The curvature of the energy in N for the Bose–Hubbard model on a Möbius ladder of four rungs

The bonds ⟨ij⟩ are 1–2, 1–5, 1–8, 2–3, 2–6, 3–4, 3–7, 4–5, 4–8, 5–6, 6–7, 7–8. N bosons have H = −Σ t(bᵢ†bⱼ + bⱼ†bᵢ) + Σ U nᵢ(nᵢ − 1)/2. With E(N) the lowest eigenvalue, is G = E(N + 1) + E(N − 1) − 2E(N) positive?
  (a) N = 2; t = 1; U = −2
  (b) N = 2; t = 1; U = 4

Bounds are rounded outwards (lower ones down, upper ones up). Percentages come from the rounded numbers as printed.

(a) Take N = 1. Use the symmetric wavefunction ψ of the N positions, labelled by the sites' occupations. A hop from a site with n bosons then carries a factor n. No off-diagonal element is positive, so by Perron–Frobenius some ground state is nonnegative and has every symmetry. Up to the site permutations (1 2 3 4 5 6 7 8) and (1 3)(4 8)(5 7), the amplitudes (with their weights) are ψ₁ on 10000000 (8). The weight w counts the configurations that share an amplitude, times N!/Π nᵢ!. H is symmetric for the squared norm Σ wψ², and ⟨H⟩ = Σ wψ(Hψ)/Σ wψ². On the amplitudes, H acts as
  (Hψ)₁ = −3ψ₁
So E(1) = −3.

Take N = 2. The amplitudes (with their weights) are ψ₁ on 20000000 (8), ψ₂ on 11000000 (16), ψ₃ on 10100000 (16), ψ₄ on 10010000 (16), ψ₅ on 10001000 (8). Now
  (Hψ)₁ = −2ψ₁ − 4ψ₂ − 2ψ₅
  (Hψ)₂ = −2ψ₁ − 2ψ₃ − 2ψ₄
  (Hψ)₃ = −2ψ₂ − 2ψ₃ − 2ψ₄
  (Hψ)₄ = −2ψ₂ − 2ψ₃ − 2ψ₅
  (Hψ)₅ = −2ψ₁ − 4ψ₄
For any positive ψ, the lowest level is a weighted average of the entry-by-entry ratios Hψ/ψ, as the overlap of ψ with that nonnegative ground state shows. So the least ratio is a lower bound (Barta), while ⟨H⟩ is an upper bound. ψ = (36, 26, 23, 24, 27) gives Hψ = (−230, −166, −146, −152, −168), with ratios of about −6.39, −6.38, −6.35, −6.33, −6.22. The least gives E(2) ≥ −115/18 ≥ −6.3889, and ⟨H⟩ = (−66240 − 69056 − 53728 − 58368 − 36288)/(10368 + 10816 + 8464 + 9216 + 5832) ≤ −6.3468.

Take N = 3. The amplitudes (with their weights) are ψ₁ on 30000000 (8), ψ₂ on 21000000 (48), ψ₃ on 20100000 (48), ψ₄ on 20010000 (48), ψ₅ on 20001000 (24), ψ₆ on 11100000 (48), ψ₇ on 11010000 (96), ψ₈ on 11001000 (96), ψ₉ on 10101000 (48), ψ₁₀ on 10100100 (48). Now
  (Hψ)₁ = −6ψ₁ − 6ψ₂ − 3ψ₅
  (Hψ)₂ = −ψ₁ − 4ψ₂ − ψ₃ − ψ₄ − 2ψ₆ − 2ψ₈
  (Hψ)₃ = −ψ₂ − 3ψ₃ − ψ₄ − 2ψ₆ − 2ψ₇ − 2ψ₉
  (Hψ)₄ = −ψ₂ − ψ₃ − 2ψ₄ − ψ₅ − 2ψ₇ − 4ψ₈
  (Hψ)₅ = −ψ₁ − 2ψ₄ − 4ψ₅ − 4ψ₈
  (Hψ)₆ = −2ψ₂ − 2ψ₃ − 4ψ₇ − ψ₁₀
  (Hψ)₇ = −ψ₃ − ψ₄ − 2ψ₆ − 2ψ₇ − ψ₈ − ψ₉ − ψ₁₀
  (Hψ)₈ = −ψ₂ − 2ψ₄ − ψ₅ − ψ₇ − 2ψ₈ − ψ₉ − ψ₁₀
  (Hψ)₉ = −2ψ₃ − 2ψ₇ − 2ψ₈ − ψ₉ − 2ψ₁₀
  (Hψ)₁₀ = −ψ₆ − 2ψ₇ − 2ψ₈ − 2ψ₉ − 2ψ₁₀
ψ = (30, 14, 11, 11, 14, 9, 8, 9, 8, 8) gives Hψ = (−306, −144, −108, −113, −144, −90, −81, −92, −80, −75), with ratios of about −10.2, −10.29, −9.82, −10.27, −10.29, −10, −10.125, −10.22, −10, −9.375. The least gives E(3) ≥ −72/7 ≥ −10.2858, and ⟨H⟩ = (−73440 − 96768 − 57024 − 59664 − 48384 − 38880 − 62208 − 79488 − 30720 − 28800)/(7200 + 9408 + 5808 + 5808 + 4704 + 3888 + 6144 + 7776 + 3072 + 3072) ≤ −10.1156.

Hence G ≥ −10.2858 − 3 − 2·(−6.3468) = −0.5922 and G ≤ −10.1156 − 3 − 2·(−6.3889) = −0.3378, a range of 59% of the uncertified numerical value −0.431. So G < 0, and N = 2 minimizes E − μN at no chemical potential μ.

(b) Take N = 1. Up to the site permutations (1 2 3 4 5 6 7 8) and (1 3)(4 8)(5 7), the amplitudes (with their weights) are ψ₁ on 10000000 (8). Now
  (Hψ)₁ = −3ψ₁
So E(1) = −3.

Take N = 2. The amplitudes (with their weights) are ψ₁ on 20000000 (8), ψ₂ on 11000000 (16), ψ₃ on 10100000 (16), ψ₄ on 10010000 (16), ψ₅ on 10001000 (8). Now
  (Hψ)₁ = 4ψ₁ − 4ψ₂ − 2ψ₅
  (Hψ)₂ = −2ψ₁ − 2ψ₃ − 2ψ₄
  (Hψ)₃ = −2ψ₂ − 2ψ₃ − 2ψ₄
  (Hψ)₄ = −2ψ₂ − 2ψ₃ − 2ψ₅
  (Hψ)₅ = −2ψ₁ − 4ψ₄
ψ = (20, 32, 36, 35, 32) gives Hψ = (−112, −182, −206, −200, −180), with ratios of about −5.6, −5.69, −5.72, −5.71, −5.625. The least gives E(2) ≥ −103/18 ≥ −5.7223, and ⟨H⟩ = (−17920 − 93184 − 118656 − 112000 − 46080)/(3200 + 16384 + 20736 + 19600 + 8192) = −8080/1419 ≤ −5.6941.

Take N = 3. The amplitudes (with their weights) are ψ₁ on 30000000 (8), ψ₂ on 21000000 (48), ψ₃ on 20100000 (48), ψ₄ on 20010000 (48), ψ₅ on 20001000 (24), ψ₆ on 11100000 (48), ψ₇ on 11010000 (96), ψ₈ on 11001000 (96), ψ₉ on 10101000 (48), ψ₁₀ on 10100100 (48). Now
  (Hψ)₁ = 12ψ₁ − 6ψ₂ − 3ψ₅
  (Hψ)₂ = −ψ₁ + 2ψ₂ − ψ₃ − ψ₄ − 2ψ₆ − 2ψ₈
  (Hψ)₃ = −ψ₂ + 3ψ₃ − ψ₄ − 2ψ₆ − 2ψ₇ − 2ψ₉
  (Hψ)₄ = −ψ₂ − ψ₃ + 4ψ₄ − ψ₅ − 2ψ₇ − 4ψ₈
  (Hψ)₅ = −ψ₁ − 2ψ₄ + 2ψ₅ − 4ψ₈
  (Hψ)₆ = −2ψ₂ − 2ψ₃ − 4ψ₇ − ψ₁₀
  (Hψ)₇ = −ψ₃ − ψ₄ − 2ψ₆ − 2ψ₇ − ψ₈ − ψ₉ − ψ₁₀
  (Hψ)₈ = −ψ₂ − 2ψ₄ − ψ₅ − ψ₇ − 2ψ₈ − ψ₉ − ψ₁₀
  (Hψ)₉ = −2ψ₃ − 2ψ₇ − 2ψ₈ − ψ₉ − 2ψ₁₀
  (Hψ)₁₀ = −ψ₆ − 2ψ₇ − 2ψ₈ − 2ψ₉ − 2ψ₁₀
ψ = (9, 19, 23, 22, 18, 33, 36, 32, 37, 40) gives Hψ = (−60, −146, −184, −172, −145, −268, −292, −258, −299, −323), with ratios of about −6.67, −7.68, −8, −7.82, −8.06, −8.12, −8.11, −8.06, −8.08, −8.075. The least gives E(3) ≥ −268/33 ≥ −8.1213, and ⟨H⟩ = (−4320 − 133152 − 203136 − 181632 − 62640 − 424512 − 1009152 − 792576 − 531024 − 620160)/(648 + 17328 + 25392 + 23232 + 7776 + 52272 + 124416 + 98304 + 65712 + 76800) ≤ −8.0554.

Hence G ≥ −8.1213 − 3 − 2·(−5.6941) = 0.2669 and G ≤ −8.0554 − 3 − 2·(−5.7223) = 0.3892, a range of 37% of the numerical value 0.332. So G > 0, and at any chemical potential μ strictly between −2.6941 and −2.4272, E − μN is lower at N = 2 than at 1 or 3.